Ising model on the breathing pyrochlore lattice, with J₁, J₂, J₄′ and h

The infinite breathing pyrochlore lattice has sites (0,0,0), (2,2,0), (2,0,2), (0,2,2), repeated with periods (5,5,0), (5,0,5) and (0,5,5), with metric R² = x² + y² + z². Each site has a spin σ = ±1, and H = Σ J σᵢσⱼ − Σ h σᵢ, counting each pair once, with couplings labelled by symmetry class.

class | R² | example | pairs per site
1 | 8 | (0,0,0) to (2,2,0) | 3/2
2 | 18 | (−3,−3,0) to (0,0,0) | 3/2
4′ | 50 | (0,0,0) to (5,5,0) | 3

Bound the ground-state energy per site, E₀, for (J₁, J₂, J₄′, h) = (3, 1, 3, 3), (5, −3, −1, 7), (6, 1, 1, 19), (−5, 2, 3, 2), (12, 1, 2, 1) and (5, −5, 5, 7).

With spatial averages M = ⟨σ⟩ and C = ⟨σᵢσⱼ⟩, the energy per site is E = (3/2)J₁C₁ + (3/2)J₂C₂ + 3J₄′C₄′ − hM. An inequality that holds in every state of a small cluster can be averaged over all the cluster's symmetry images. That makes it a linear constraint on these moments in any configuration, periodic or not. Below, a, b, c, … are the values on a cluster's sites, in order, and brackets give the classes of their pairs. Each step adds a constraint that the last optimum violates, and minimizes E again. The steps were picked from a wider search, with the final certificate known.

For (3, 1, 3, 3), E = −3M + (9/2)C₁ + (3/2)C₂ + 9C₄′. Term by term, E ≥ −18 at the moments (M, C₁, C₂, C₄′) = (1, −1, −1, −1).
On the pair a (0,0,0), b (5,5,0) [in class 4′], L₁ = ⟨(1−a)(1−b)⟩ = 1 − 2M + C₄′ ≥ 0. It was −2 at the last optimum; now linear programming gives E ≥ −15 at (0, −1, −1, −1).
On the straight row a (−3,−3,0), b (0,0,0), c (2,2,0) [bc in class 1; ab in 2; ac in 4′], ⟨(a+b+c)²⟩ = 3 + 2C₁ + 2C₂ + 2C₄′ ≥ 1, as the sum is odd, so L₂ = 1 + C₁ + C₂ + C₄′ ≥ 0. It was −2; now E ≥ −12 at (0, −1, 1, −1).
On (0,0,0), (2,2,0), (2,0,2) [all pairs in class 1], (a+b+c)² ≥ 1 gives L₃ = 1 + 3C₁ ≥ 0. It was −2; now E ≥ −10 at (0, −1/3, 1/3, −1).
On a (5,2,−3), b (5,5,0), c (0,0,0), d (0,2,2) [cd in 1; ab in 2; bc, da in 4′], one of a = b, b ≠ c, c ≠ d, d ≠ a must fail. Their failure rates obey (1 − C₂)/2 + 2(1 + C₄′)/2 + (1 + C₁)/2 ≥ 1, or L₄ = 2 + C₁ − C₂ + 2C₄′ ≥ 0. It was −2/3; now E ≥ −9 at (0, 0, 0, −1).
The certificate is E + 9 = (3/2)L₁ + 3L₂ + (3/2)L₄ + (3/2)(1 + C₄′), in which no term is negative. From above, a search of periodic cells suggests σ = −1 only at (0,0,0), (2,2,0), (−5,5,0), (−3,7,0), (2,0,2), (0,2,2), (7,5,2), (5,7,2), (0,−5,5), (−5,0,5), (7,2,5), (2,7,5), (0,−3,7), (−3,0,7), (5,2,7), (2,5,7), with periods (10,10,0), (10,0,10), (0,10,10) (32-site cell). Per cell 24 of 48, 24 of 48 and 96 of 96 pairs are antiparallel, which matches the optimum, so E₀ = −9.
Relative to the ordering energy (a uniformly random configuration’s energy minus this one’s), 9, the gap went 100%, 67%, 33%, 11%, 0, and dropping one constraint reopens it to 33% (L₁), 33% (L₂) or 11% (L₄). For general couplings the multipliers are h/2 on L₁, (3J₁ + 3J₂)/4 on L₂, (3J₁ − 3J₂)/4 on L₄ and (3J₂ + 12J₄′ − 9J₁ − 2h)/4 on (1 + C₄′). Varying J₂ alone, the proof holds for −1 ≤ J₂ ≤ 3.

For (5, −3, −1, 7), E = −7M + (15/2)C₁ − (9/2)C₂ − 3C₄′. With L₁ to L₄, E ≥ −17 at (1, −1/3, 1, 1).
On (0,0,0), (2,2,0) [in class 1], L₅ = ⟨(1−a)(1−b)⟩ = 1 − 2M + C₁ ≥ 0. It was −4/3; now E ≥ −37/3 at (1/3, −1/3, 1, 1).
On the sites of L₂, (b+c−a)² ≥ 1 gives L₆ = 1 + C₁ − C₂ − C₄′ ≥ 0. It was −4/3; now E ≥ −25/3 at (1/3, −1/3, 1, −1/3).
On the regular tetrahedron a (0,0,0), b (2,2,0), c (2,0,2), d (0,2,2) [all pairs in class 1], ⟨(a+b+c+d−1)²⟩ = 5 − 8M + 12C₁ ≥ 1, so L₇ = 1 − 2M + 3C₁ ≥ 0. It was −2/3; now E ≥ −8 at (1/2, 0, 1, 0).
The certificate is E + 8 = 3L₅ + 3L₆ + (1/2)L₇ + (3/2)(1 − C₂). Take σ = −1 only at (0,−3,−3), (−3,0,−3), (−3,−3,0), (0,0,0), with periods (10,0,0), (0,10,0), (0,0,10) (16-site cell). Per cell 12 of 24, 0 of 24 and 24 of 48 pairs are antiparallel, which matches the optimum, so E₀ = −8.
Relative to the ordering energy, 8, the gap went 113%, 54%, 4.2%, 0, and dropping one constraint reopens it to 13% (L₅), 38% (L₆) or 4.2% (L₇). As C₁ = −(1/2)L₅ + (1/2)L₇, any configuration within ε of E₀ has −(1/6)ε ≤ C₁ ≤ ε.

For (6, 1, 1, 19), E = −19M + 9C₁ + (3/2)C₂ + 3C₄′. With L₁ to L₇, E ≥ −11 at (1/2, 0, −1, 0).
On (−3,−3,0), (0,0,0) [in class 2], L₈ = ⟨(1−a)(1−b)⟩ = 1 − 2M + C₂ ≥ 0. It was −1; now E ≥ −19/2 at (1/2, 0, 0, 0).
The certificate is E + 19/2 = 3L₁ + 3L₅ + 2L₇ + (3/2)L₈. Take σ = −1 only at (5,2,−3), (0,0,0), (−3,5,2), (2,−3,5), with periods (10,0,0), (0,10,0), (0,0,10) (16-site cell). Per cell 12 of 24, 12 of 24 and 24 of 48 pairs are antiparallel, which matches the optimum, so E₀ = −19/2.
Relative to the ordering energy, 19/2, the gap went 16%, 0, and dropping one constraint reopens it to 32% (L₁), 13% (L₅), 14% (L₇) or 16% (L₈). The simpler choice of σ = −1 only where x + y ≡ 0 mod 5 (4-site cell) has moments (1/2, 0, 0, 1), so the certificate's nonzero term is L₁ = 1, and it lies 3·1 = 3 above the lower bound.

For (−5, 2, 3, 2), E = −2M − (15/2)C₁ + 3C₂ + 9C₄′. With L₁ to L₈, E ≥ −39/2 at (0, 1, −1, −1).
On (−3,0,−3), (−3,−3,0), (0,0,0) [all pairs in class 2], (a+b+c)² ≥ 1 gives L₉ = 1 + 3C₂ ≥ 0. It was −2; now E ≥ −35/2 at (0, 1, −1/3, −1).
On the sites of L₂, (a−b+c)² ≥ 1 gives L₁₀ = 1 − C₁ − C₂ + C₄′ ≥ 0. It was −2/3; now E ≥ −25/2 at (0, 1/3, −1/3, −1).
On a (0,0,0), b (0,2,2), c (5,2,−3), d (5,5,0) [ab in 1; cd in 2; bc, da in 4′], one of a = b, b ≠ c, c ≠ d, d ≠ a must fail. Their failure rates obey (1 − C₁)/2 + 2(1 + C₄′)/2 + (1 + C₂)/2 ≥ 1, or L₁₁ = 2 − C₁ + C₂ + 2C₄′ ≥ 0. It was −2/3; now E ≥ −73/6 at (1/3, 1, −1/3, −1/3).
On the regular tetrahedron a (0,−3,−3), b (−3,0,−3), c (−3,−3,0), d (0,0,0) [all pairs in class 2], ⟨(a+b+c+d−1)²⟩ = 5 − 8M + 12C₂ ≥ 1, so L₁₂ = 1 − 2M + 3C₂ ≥ 0. It was −2/3; now E ≥ −23/2 at (0, 1, −1/3, −1/3).
The certificate is E + 23/2 = 3L₁₀ + 3L₁₁ + L₁₂ + (3/2)(1 − C₁). Take σ = −1 only where y ≡ 0 mod 2 (8-site cell). Per cell 0 of 12, 8 of 12 and 16 of 24 pairs are antiparallel, which matches the optimum, so E₀ = −23/2.
Relative to the ordering energy, 23/2, the gap went 70%, 52%, 8.7%, 5.8%, 0, and dropping one constraint reopens it to 17% (L₁₀), 8.7% (L₁₁) or 5.8% (L₁₂). For general couplings the multipliers are J₄′ + h − J₂ on L₁₀, (J₂ + 2J₄′ − h)/2 on L₁₁, h/2 on L₁₂ and (J₂ − 3J₁ − 4J₄′ − h)/2 on (1 − C₁). Varying h alone, the proof holds for 0 ≤ h ≤ 5.

For (12, 1, 2, 1), E = −M + 18C₁ + (3/2)C₂ + 6C₄′. With L₁ to L₁₂, E ≥ −21/2 at (0, −1/3, 1/9, −7/9).
On a (−3,0,−3), b (−3,−3,0), c (0,0,0), d (2,2,0), e (2,0,2), f (0,2,2), add these lines, whose means follow the arrows:
  2(cd + ce + cf + de + df + ef) → 12C₁
  ac + bc − 4ab → −2C₂
  3(ae + bd) → 6C₄′
  af + bf − (ad + be) → 0, in a further class 3, with R² = 38
Over 2⁶ states the least sum is −8, so L₁₃ = 4 + 6C₁ − C₂ + 3C₄′ ≥ 0. It was −4/9; now E ≥ −10 at (0, −1/3, 0, −2/3).
On a (−5,0,−5), b (−3,2,−5), c (−3,0,−3), d (−5,2,−3), e (0,0,0), f (2,2,0), g (−5,5,0), k (−3,7,0), l (2,0,2), m (0,2,2), o (−3,5,2), p (−5,7,2), add:
  4(ac + ad + el + gp + lm + op) + 2(ab + bc + bd + cd + ef + em + fl + fm + gk + go + ko + kp) → 48C₁
  2(ce + dg + mo) → 6C₂
  3(ae + ag + cl + dp + lo + mp) → 18C₄′
  af + ak + bl + bp + fp + kl − (am + ao + cp + dl + ep + gl) → 0, in a further class 7, with R² = 78
Over 2¹² states the least sum is −24, so L₁₄ = 4 + 8C₁ + C₂ + 3C₄′ ≥ 0. It was −2/3; now E ≥ −53/6 at (0, −1/3, 1/3, −5/9).
The certificate is E + 53/6 = (1/3)L₃ + (1/2)L₇ + (1/4)L₁₃ + (7/4)L₁₄. Take σ = −1 only at (−3,0,−3), (5,2,−3), (−3,−3,0), (0,0,0), (−8,2,0), (5,5,0), (5,−3,2), (−8,0,2), (0,2,2), (−3,5,2), (5,0,5), (−3,2,5), with periods (10,5,−5), (10,−5,5), (5,10,5) (24-site cell). Per cell 24 of 36, 12 of 36 and 56 of 72 pairs are antiparallel, which matches the optimum, so E₀ = −53/6.
Relative to the ordering energy, 53/6, the gap went 19%, 13%, 0, and dropping one constraint reopens it to 2.3% (L₃), 2.5% (L₇), 0.75% (L₁₃) or 13% (L₁₄). For general couplings the multipliers are (3J₁ − 3J₂ − 14J₄′ − 3h)/6 on L₃, h/2 on L₇, (2J₄′ − 3J₂)/4 on L₁₃ and (3J₂ + 2J₄′)/4 on L₁₄. Varying h alone, the proof holds for 0 ≤ h ≤ 5/3.

For (5, −5, 5, 7), E = −7M + (15/2)C₁ − (15/2)C₂ + 15C₄′. With L₁ to L₁₄, E ≥ −82/5 at (1/5, −1/5, 3/5, −3/5).
On a (0,−3,−3), b (−3,0,−3), c (−5,−5,0), d (−3,−3,0), e (0,0,0), f (2,2,0), g (−3,−5,2), k (−5,−3,2), l (2,0,2), m (0,2,2), o (−5,0,5), p (−3,2,5), add:
  −(c + f + g + l + o + p) − 2b → −8M
  2(cg + fl) + cd + ef → 6C₁
  −(ad + ae + ko + mp) − 2ab − 4(bd + be) → −14C₂
  6(bg + bl) + 3(co + fp) + 2(ak + am) + ce + df → 24C₄′
  2(go + lp) + do + ep + kp + mo − 4(dl + eg) → 0, in class 3
  gm + kl − (gp + lo) → 0, in a further class 5, with R² = 58
  cm + fk − (cl + fg) → 0, in class 7
Over 2¹² states the least sum is −24, so L₁₅ = 12 − 4M + 3C₁ − 7C₂ + 12C₄′ ≥ 0. It was −4/5; now E ≥ −127/8 at (1/8, −1/4, 1/4, −3/4).
On a (−5,0,−5), b (−3,2,−5), c (0,−3,−3), d (−3,0,−3), e (−5,2,−3), f (−8,5,−3), g (−3,−3,0), k (0,0,0), l (−8,2,0), m (2,2,0), o (−5,5,0), p (−3,7,0), r (2,0,2), s (0,2,2), t (−3,5,2), u (−5,7,2), v (−3,2,5), w (0,5,5), add:
  −(c + f + g + l + v + w) − 2(a + b + d + e + k + m + o + p + r + s + t + u) → −30M
  4(ab + mr + pu) + 2(ad + ae + bd + be + de + km + kr + ks + ms + op + ot + ou + pt + rs + tu) → 42C₁
  −(dg + el + gk + lo + sv + tv) − 2(cd + ck + ef + fo + sw + tw) − 3(cg + fl + vw) → −27C₂
  4(ce + cs + df + ft + kw + ow) + 3(ak + ao + bg + bl + dr + eu + gm + lp + mv + pv + rt + su) → 60C₄′
  dt + es + ko − (bm + bp + mp) → 0, in a further class 4, with R² = 50
  as + at + du + er + ku + or − (am + ap + br + bu + mu + pr) → 0, in class 7
Over 2¹⁸ states the least sum is −63, so L₁₆ = 21 − 10M + 14C₁ − 9C₂ + 20C₄′ ≥ 0. It was −1; now E ≥ −1795/116 at (25/116, −11/58, 31/58, −33/58).
On a cluster of 15 sites, optimized weights (not listed), checked on all 2¹⁵ states, give L₁₇ = 43 − 30M + 14C₁ − 21C₂ + 42C₄′ ≥ 0. It was −36/29; now E ≥ −247/16 at (1/16, −1/8, 1/8, −7/8).
The certificate is E + 247/16 = (29/128)L₄ + (49/128)L₁₅ + (49/128)L₁₆ + (7/128)L₁₇. Take σ = −1 only at (0,0,0), (2,2,0), (−5,5,0), (−3,7,0), (0,2,2), (7,5,2), (5,7,2), (0,−5,5), (−5,0,5), (7,2,5), (2,7,5), (0,−3,7), (−3,0,7), (5,2,7), (2,5,7), with periods (10,10,0), (10,0,10), (0,10,10) (32-site cell). Per cell 27 of 48, 21 of 48 and 90 of 96 pairs are antiparallel, which matches the optimum, so E₀ = −247/16.
Relative to the ordering energy, 247/16, the gap went 6.2%, 2.8%, 0.24%, 0, and dropping one constraint reopens it to 0.79% (L₁₅), 1.5% (L₁₆) or 0.24% (L₁₇). Dropping just L₄ costs nothing. As C₁ = −1/8 − (93/64)L₄ + (15/64)L₁₅ + (15/64)L₁₆ − (7/64)L₁₇, any configuration within ε of E₀ has −1/8 − (186/29)ε ≤ C₁ ≤ −1/8 + (30/49)ε.

The searches whose results were kept took 4 s.